Closed-walk bounds for the Γ-matrix Kitaev model on the triangle-decorated honeycomb lattice, K = (2, 1)

Eight-level systems, each with seven anticommuting Hermitian matrices Γ that square to 1, sit on the infinite honeycomb lattice with an extra site joined to both ends of every bond. Its 2D cell has five sites (A1, A2, B1 to B3), and A2(−1,0) is A2 shifted by (−1,0) cells. Each cell's nine bonds form two symmetry classes:
class 1, K₁ = 2: A1–A2, A1–A2(−1,0), A1–A2(0,−1) (original bonds, making a connected net)
class 2, K₂ = 1: A1–B1(0,−1), A1–B2, A1–B3(−1,0), A2–B1, A2–B2, A2–B3 (making a connected net)
A site uses a different Γ for each of its bonds in H = Σ K ΓᵢΓⱼ. Bound the ground-state energy per site, e, without assuming a flux sector.

Bounds are rounded outwards (lower ones down, upper ones up). Gaps come from the printed bounds.

Kitaev's mapping turns H into free Majorana fermions with conserved bond signs uᵢⱼ = −uⱼᵢ = ±1. For the best signs, e = −⟨|ε|⟩/2, averaged over the eigenvalues ε of Mᵢⱼ = iKuᵢⱼ. Row sums show |ε| ≤ 9. The moments μₙ = ⟨εⁿ⟩ count closed walks, and odd loops cancel against their reverses. Let w₁, w₂, w₃, w₄ be the mean product of iu around these loops, from −1 (π flux) to 1:
w₁: A1–A2–A1(1,0)–A2(1,−1)–A1(1,−1)–A2(0,−1), one hexagon a cell
w₂: A1–A2–B3–A1(1,0)–A2(1,−1)–A1(1,−1)–A2(0,−1)–B1(0,−1), six octagons a cell
w₃: A1–B2–A2–B3–A1(1,0)–A2(1,−1)–A1(1,−1)–A2(0,−1), six octagons a cell
w₄: A1–A2–B3–A1(1,0)–A2(1,−1)–A1(1,−1)–B3(0,−1)–A2(0,−1), three octagons a cell
With ΣK² = 15 at A1 and 2 at B1,
  μ₂ = 36/5
  μ₄ = 816/5
  μ₆ = 22296/5 + (768/5)w₁
  μ₈ = 659976/5 + (67584/5)w₁ + (1536/5)w₂ + (1536/5)w₃ + (768/5)w₄
  μ₁₀ = 20461656/5 + 788736w₁ + 25344w₂ + 25344w₃ + 12672w₄ + 12528v
where −1 ≤ v ≤ 1 averages the 18 further loops a cell that 10 steps can trace.

Per cell, M maps the amplitudes of three B sites onto only two A sites, so 1/5 of the modes are zero in every sector. Leaving those out makes μ₀ = 4/5. Cauchy–Schwarz gives e ≥ −√(μ₀μ₂)/2 ≥ −1.2000. An even polynomial that touches t = |ε| from above at 3/2 and 11/2 uses more:
  249381 + 140860t² − 4688t⁴ + 64t⁶ − 362208t = (2t − 3)²(2t − 11)²(229 + 56t + 4t²) ≥ 0.
Averaging gives 362208⟨|ε|⟩ ≤ 734004 + (49152/5)w₁, which is at most 3719172/5, at w₁ = 1. So e ≥ −309931/301840 > −1.0269.

For a trial sector, take u = 1 along each bond as listed, but −1 on A1–A2(−1,0), A1(0,1)–A2(−1,1) and A1(0,1)–B3(−1,1), repeated by (1,0) and (1,−2). Then w₁ = 1, w₂ = −1/3, w₃ = 1/3 and w₄ = 1/3, and this sector has μ₄ = 816/5 and μ₆ = 23064/5. Hölder's inequality gives e ≤ −√(μ₂³/μ₄)/2 ≤ −0.7561, and polynomials under |ε| of degree 8, 12 and 60 give −0.8439, −0.8719 and −0.9348. An uncertified band sum is −0.9387.

Any even polynomial above |ε| on [0, 9] bounds e from below once every loop is given its worst flux. A linear program picks one of each degree, and Sturm's theorem checks it. An entry keeps the bound of an earlier polynomial, of the same or a lower degree, where that is higher. The last two columns describe the uncertified optimum, and like the gap they use the loop relations.
degree | loop types | e ≥ | with loop relations | relative gap to −0.9348 | touches at t | w₁, w₂, w₃, w₄
2 | 0 | −1.2000 | −1.2000 | 28% | 3.0 | –
4 | 0 | −1.1386 | −1.1386 | 22% | 2.7, 9.0 | –
6 | 1 | −1.0239 | −1.0239 | 9.5% | 1.7, 5.4 | 1
8 | 4 | −1.0133 | −1.0133 | 8.4% | 1.6, 5.2, 9.0 | 1, −1, −1, −1
10 | 8 | −0.9804 | −0.9804 | 4.9% | 1.2, 4.1, 6.0 | 0.97, −1, −1, −1
12 | 25 | −0.9775 | −0.9745 | 4.2% | 1.1, 4.0, 5.9, 9.0 | 0.90, −1, −0.33, −0.33
14 | 109 | −0.9691 | −0.9619 | 2.9% | 0.9, 3.3, 5.0, 6.0 | 0.42, −0.61, −0.46, −0.66
The 1255 loop relations at degree 14 are among the linear inequalities that follow when two loops' signs fix that of a third.

The best lower bound is the table's entry for degree 14 with loop relations, from a separate polynomial that isn't printed. So −0.9619 ≤ e ≤ −0.9348. The 0.0271 between the bounds is too wide for this energy argument to fix the sign of w₁, w₂ or w₃. Only w₁, w₂ and w₃ were tested in this way.